Stark shift of singlet PbF₂ at 20 kV/cm

Treat singlet PbF₂ as a rigid rotor with principal axes a, b and c, ignoring nuclear spin. Its calculated dipole (B3LYP/def2-TZVPPD) is 5.08 D along the b axis. With no angular momentum about the field, a state is a function of the field's direction n = (x, y, z) in the frame (a, b, c). In GHz, with its rounded rotational constants, a coupling of 0.5034 per D·kV/cm and L = −i n×∇ on the unit sphere,

H = 8.47 L_x² + 5.61 L_y² + 3.37 L_z² − 51.1y.

Bound its lowest eigenvalue E, and how well 20 kV/cm orients the dipole. All claims are about this model, not about experiment.

Bounds, including derived ones and any figure marked "at least", are rounded outwards (lower ones down, upper ones up). Gaps and percentages come from the printed bounds.

The field term alone gives E ≥ −51.1. To use the kinetic energy, take Barta's bound E ≥ min Hψ/ψ with ψ = exp(k·n). The linear part of this local energy is (11.84k_y − 51.1)y, when k_x = k_z = 0, and the rest is −8.47(n×k)_x² − 5.61(n×k)_y² − 3.37(n×k)_z². Cancelling the linear part, with k ≈ (0, 4.32, 0), proves E ≥ −158, worse than before. The better choice k = (0, 1.6, 0) has

Hψ/ψ ≈ −32.156y − 8.627x² − 21.683z².

Add 21.69(x² + y² + z² − 1), which is zero, and complete the squares:

13.06x² + 21.69(y − 0.7413)² + 0.0068z² − 33.608.

Done in exact fractions, this gives E ≥ −33.61.

From above, k = (0, 2, 0) has |⟨n⟩| = coth 2|k| − 1/(2|k|) = 0.750671, with |k| = 2.00000, and energy (0.750671/2.00000)(5.92·2² − 51.1·2). Hence E ≤ −29.47.

For a convergent ladder, keep the spherical harmonics up to J, and within the rest replace the field term by its minimum, −51.1. That lowers H and leaves only shell J + 1 coupled; higher shells lie above 3.37(J + 2)(J + 3) − 51.1. At J = 0 the coupled levels solve E = −51.1²/[3(−39.26 − E)], the rest of shell 1 lies at −42.12 and −37.02, and the bound is the least of all these.

J | lower | Ritz (upper) | gap/|E| | time
0 | −56 | 0 | 188% | 5 ms
1 | −41 | −24 | 57% | 6 ms
2 | −31.0 | −29.0 | 6.7% | 7 ms
3 | −29.808 | −29.724 | 0.28% | 5 ms
4 | −29.7717 | −29.7691 | 0.0087% | 6 ms
5 | −29.770880 | −29.770832 | 0.00016% | 7 ms
6 | −29.770868 | −29.770866 | 6.7×10⁻⁶% | 10 ms

So the exponentials miss E by 13% from below and 1.0% from above, and the ladder passes them at J = 2 and J = 3. Second-order perturbation theory, −(51.1²/11.84)/3 = −73.5, is too low by at least 43. Harmonic libration about the field, with quanta 18.56 and 29.42, gives half their sum less 51.1, or −27.11, too high by at least 2.6.

E is concave in the field, and its slope against the relative field is −51.1⟨cos⟩, for the angle between dipole and field. At 19.8 and 20.2 kV/cm it is at least −29.38143 and −30.16094, against at most −29.77086 midway. So (−29.38143 + 29.77086)/0.01 ≤ 51.1⟨cos⟩ ≤ (−29.77086 + 30.16094)/0.01, and for singlet PbF₂ ⟨cos⟩ lies in [0.7620, 0.7634]. The next eigenvalue of this H, 8.98 above E without a field, lies in [−10.13691, −10.13689] by the last row's matrices, which is 19.6339 to 19.6340 above it.

Gaps and ratios use the printed bounds unless stated. Intermediate decimals and uncertified values are each rounded from full precision. The comparisons with E use the table's best bounds, which are tighter than the worked exponentials'.